Bound states of a network with three attractive vertices and three leads

The wires are AB, AD, BC, BE, CF, CH, DE, DG, GH, GI of length 1. Half-infinite leads start at B, F and I. A continuous ψ has the energy ∫ψ′² + Σαψ(vertex)², with α = −1 at I; α = −1/2 at B and D; α = 0 at C and G; α = 1 at A, E and H; α = 3 at F. Count the levels λ = −κ² below the continuum, and bound them.

Bounds on λ and κ are rounded outwards (lower ones down, upper ones up), and for the supersolution κ coth κℓ is rounded down and κ/sinh κℓ up. Percentages and factors come from the printed bounds, and are rounded up.

For given vertex values, named after the vertices, the least energy is approached with ψ linear on the wires and nearly constant on the leads:

3A² + 5B²/2 + 3C² + 5D²/2 + 3E² + 4F² + 3G² + 3H² − 2AB − 2AD − 2BC − 2BE − 2CF − 2CH − 2DE − 2DG − 2GH − 2GI
= 4(F − C/4)² + 3(A − B/3 − D/3)² + (11/4)(C − 4B/11 − 4H/11)² + 3(E − B/3 − D/3)² + (97/66)(B − 44D/97 − 24H/97)² + (297/194)(D − 194G/297 − 32H/297)² + (751/297)(H − 329G/751)² + (1398/751)(G − 751I/1398)² − (751/1398)I².

With one negative square, there is exactly one negative level.

Cutting every wire at its midpoint lowers all levels, and forcing ψ = 0 at a vertex's neighbours raises the lowest. Either way, each attractive vertex is left at the centre of a star, whose κ solves one equation.

vertex | cut star | pinned star
B | κ[1 + 3 tanh(κ/2)] = 1/2, κ ≤ 0.335 | unbound: Σ1/ℓ = 3 ≥ 1/2
D | κ[3 tanh(κ/2)] = 1/2, κ ≤ 0.586 | unbound: Σ1/ℓ = 3 ≥ 1/2
I | κ[1 + tanh(κ/2)] = 1, κ ≤ 0.739 | unbound: Σ1/ℓ = 1 ≥ 1

So λ₁ ≥ −0.547. No pinned star binds, though the network does.

For given vertex values, the least energy plus κ²∫ψ² is a quadratic form. Its matrix Q has the diagonal α + κ×(leads) + Σκ coth κℓ and the off-diagonals −κ/sinh κℓ. At κ = 0.39, (κ coth κℓ, κ/sinh κℓ) is (1.050, 0.976) for ℓ = 1. Rounded down and applied to (8, 8, 7, 16, 8, 2, 27, 11, 60), Q gives

A: 3.100×8 − 0.976×(8 + 16) = 1.376
B: 3.040×8 − 0.976×(8 + 7 + 8) = 1.872
C: 3.150×7 − 0.976×(8 + 2 + 11) = 1.554
D: 2.650×16 − 0.976×(8 + 8 + 27) = 0.432
E: 3.100×8 − 0.976×(8 + 16) = 1.376
F: 4.440×2 − 0.976×7 = 2.048
G: 3.150×27 − 0.976×(16 + 11 + 60) = 0.138
H: 3.100×11 − 0.976×(7 + 27) = 0.916
I: 0.440×60 − 0.976×27 = 0.048

Such a positive vector with no negative row (a supersolution) makes Q positive semidefinite, so λ₁ ≥ −0.1521. In general Q has one negative pivot for each level below −κ². Take the pivots from A to I.

At κ = 0.38 they are 3.10, 2.72, 2.79, 2.30, 2.17, 4.08, 2.63, 2.31, 0.0016, and at 0.379 the negative one is I's −9.6×10⁻⁶, so −0.14440 ≤ λ₁ ≤ −0.14364.

Against that upper bound, κ² of the deepest cut star overstates the binding energy by at most a factor of 3.9, and the supersolution, with κ set just above the numerical ground state's, overstates it by at most 5.9%.

With R the inverse of the zero-energy form's matrix, changing one α by −1/Rᵥᵥ makes that form singular, and a level passes through zero.

vertex | α | Rᵥᵥ | the count becomes
A | 1 | 0.5695 | 2 for α < about −0.756
B | −1/2 | 638/751 | 2 for α < −535/319 ≈ −1.68
C | 0 | 420/751 | 2 for α < −751/420 ≈ −1.79
D | −1/2 | 494/751 | 2 for α < −499/247 ≈ −2.02
E | 1 | 0.5695 | 2 for α < about −0.756
F | 3 | 214/751 | 2 for α < −109/214 ≈ −0.509
G | 0 | 0 | 1 for every α
H | 1 | 297/751 | 2 for α < −454/297 ≈ −1.53
I | −1 | −1.862 | 0 for α ≥ about −0.463